Lowest level of a quantum-well structure with 500 meV barriers

In this cross-section the outer rectangles reach to infinity. The inner columns are 4, 3 and 6 nm wide, and the inner rows, from the top, 4 and 5 nm high.

  1   [2]   3    4    5
  6   [7]  [8]  [9]  10
 11  [12] [13]  14   15
 16   17  [18]  19   20

Brackets mark the well material, with V = 0 and effective mass m = 0.04. Elsewhere V = 500 meV and m = 0.08. Bound the lowest level E of −∇·c∇ + V in the plane, where c = (38.1/m) meV·nm², and its binding energy below the continuum of the quantum wells. Where is the coarse lower bound's slack?

Bounds, including those on the binding energy, are rounded outwards (lower ones down, upper ones up). Gaps and binding energies come from the printed bounds.

In meV and nm, c = 952.5 in the well and 476.3 outside. Motion along any one column or row costs at least that line's one-dimensional lowest level ε.

line | well widths | ε ≥
column 1, 6, 11, 16 | no well | 500
column 2, 7, 12, 17 | unbounded | 0
column 3, 8, 13, 18 | unbounded | 0
column 4, 9, 14, 19 | 4 nm | 156
column 5, 10, 15, 20 | no well | 500
row 1, 2, 3, 4, 5 | 4 nm | 156
row 6, 7, 8, 9, 10 | 13 nm | 33
row 11, 12, 13, 14, 15 | 7 nm | 80.3
row 16, 17, 18, 19, 20 | 3 nm | 207

The outermost lines put the continuum's edge between 156.082 and 156.083. With ε as the potential along the other axis, and the smaller c throughout, the adiabatic bound is E ≥ 48.5 by columns and 82.1 by rows. Hard walls around a 7×9 nm rectangle give E ≤ 952.5×130π²/3969 ≤ 308.0, too high to show binding.

Hersch's method gives each shared border its own number p, and adds p∫ψ² over that border to the energy on one side and −p∫ψ² on the other, which changes nothing in total. Each rectangle then separates into intervals with these Robin coefficients at their ends (c∂ψ/∂n + pψ = 0), and E is at least the lowest rectangle's level. The table gives each interval's two coefficients and its ground state, with rounded constants and coordinates measured within the rectangle, and adds up the exact levels, each rounded down.

rectangle | x ends: ground state | y ends: ground state | level ≥
1 | (open, −425): exp(0.892x) | (−65, open): exp(−0.136y) | 500 − 379.3 − 8.9 = 111.8
2 | (425, 280): cos(0.381x − 0.86) | (−170, open): exp(−0.178y) | 137.9 − 30.4 = 107.5
3 | (−280, 5): cosh(0.617(3−x) + 0.017) | (−315, open): exp(−0.661y) | 500 − 181.2 − 208.4 = 110.4
4 | (−5, 330): sin(0.205(6−x) + 0.29) | (−440, open): exp(−0.924y) | 500 + 20.0 − 406.6 = 113.4
5 | (−330, open): exp(−0.693x) | (−275, open): exp(−0.577y) | 500 − 228.7 − 158.8 = 112.5
6 | (open, −435): exp(0.913x) | (−5, 65): cos(0.160y + 0.065) | 500 − 397.4 + 12.2 = 114.8
7 | (435, 20): sin(0.276x + 0.54) | (5, 170): cos(0.193y − 0.027) | 72.4 + 35.5 = 107.9
8 | (−20, 175): cos(0.208x + 0.10) | (40, 315): cos(0.264y − 0.16) | 41.1 + 66.2 = 107.3
9 | (−175, 490): sinh(0.156(6−x) + 0.31) | (235, 440): cos(0.371y − 0.59) | −23.1 + 130.7 = 107.6
10 | (−490, open): exp(−1.03x) | (425, 275): sin(0.486y + 0.50) | 500 − 504.2 + 112.4 = 108.2
11 | (open, −445): exp(0.934x) | (360, 5): sin(0.257y + 0.33) | 500 − 415.9 + 31.4 = 115.5
12 | (445, 0): cos(0.264(4−x)) | (375, −5): sin(0.211y + 0.49) | 66.4 + 42.3 = 108.7
13 | (0, 360): cos(0.300x) | (255, −40): sin(0.156y + 0.53) | 85.7 + 23.1 = 108.8
14 | (−360, 65): cosh(0.756(6−x) + 0.18) | (35, −235): cosh(0.498y + 0.15) | 500 − 272.3 − 118.4 = 109.3
15 | (−65, open): exp(−0.136x) | (90, −425): cosh(0.893y + 0.21) | 500 − 8.9 − 379.4 = 111.7
16 | (open, −235): exp(0.493x) | (open, −360): exp(0.756y) | 500 − 116.0 − 272.2 = 111.8
17 | (235, −215): sinh(0.450x + 1.5) | (open, −375): exp(0.787y) | 500 − 96.6 − 295.3 = 108.1
18 | (215, 430): cos(0.431x − 0.48) | (open, −255): exp(0.268y) | 176.6 − 68.3 = 108.3
19 | (−430, 420): cosh(0.903(6−x) + 2.2) | (open, −35): exp(0.0735y) | 500 − 388.3 − 2.6 = 109.1
20 | (−420, open): exp(−0.882x) | (open, −90): exp(0.189y) | 500 − 370.4 − 17.1 = 112.5

Hence E ≥ 107.3, set by rectangle 8. Subdividing tightens this. Each row below uses the optimal p on its grid for the lower bound, and Rayleigh–Ritz with piecewise biquadratic functions for the upper one. Those end in exponential tails.

parts per inner side | per open side | numbers p | lower | upper | gap/binding | time
1 | 1 | 31 | 108.4 | 121.5 | 30% | 10 ms
2 | 2 | 142 | 110.8 | 112.8 | 4.5% | 30 ms
4 | 4 | 604 | 111.63 | 112.11 | 1.1% | 80 ms
8 | 8 | 2488 | 111.91 | 112.03 | 0.27% | 0.4 s
16 | 17 | 10676 | 111.990 | 112.020 | 0.068% | 2.6 s

It binds by 44.062 to 44.093 meV (the table divides by the first), where the adiabatic bound allows 74.0 and the certificate 48.8.

With undivided rectangles, the best p makes all 20 levels equal, and their Lagrange multipliers act as probabilities. On the best trial state the 20 inequalities have a total slack of 112.020 − 108.4 ≈ 3.6. The shares, uncertified, are:

rectangle | multiplier | trial probability | slack
7 | 19.7% | 21.0% | 2.9%
12 | 19.9% | 20.8% | 1.5%
8 | 16.6% | 16.7% | 4.2%
13 | 16.5% | 16.6% | 3.1%
2 | 8.9% | 7.7% | 9.4%
9 | 8.4% | 7.1% | 7.2%
14 | 1.8% | 2.1% | 28.7%
18 | 2.5% | 2.0% | 3.5%
3 | 1.5% | 1.7% | 24.4%
6 | 1.0% | 1.1% | <0.1%
11 | 0.9% | 1.0% | 0.3%
17 | 0.8% | 0.9% | 11.1%
1 | 0.6% | 0.5% | 0.2%
4 | 0.5% | 0.5% | 1.5%
19 | 0.3% | 0.2% | 1.2%
the other five together | 0.1% | 0.1% | 0.8%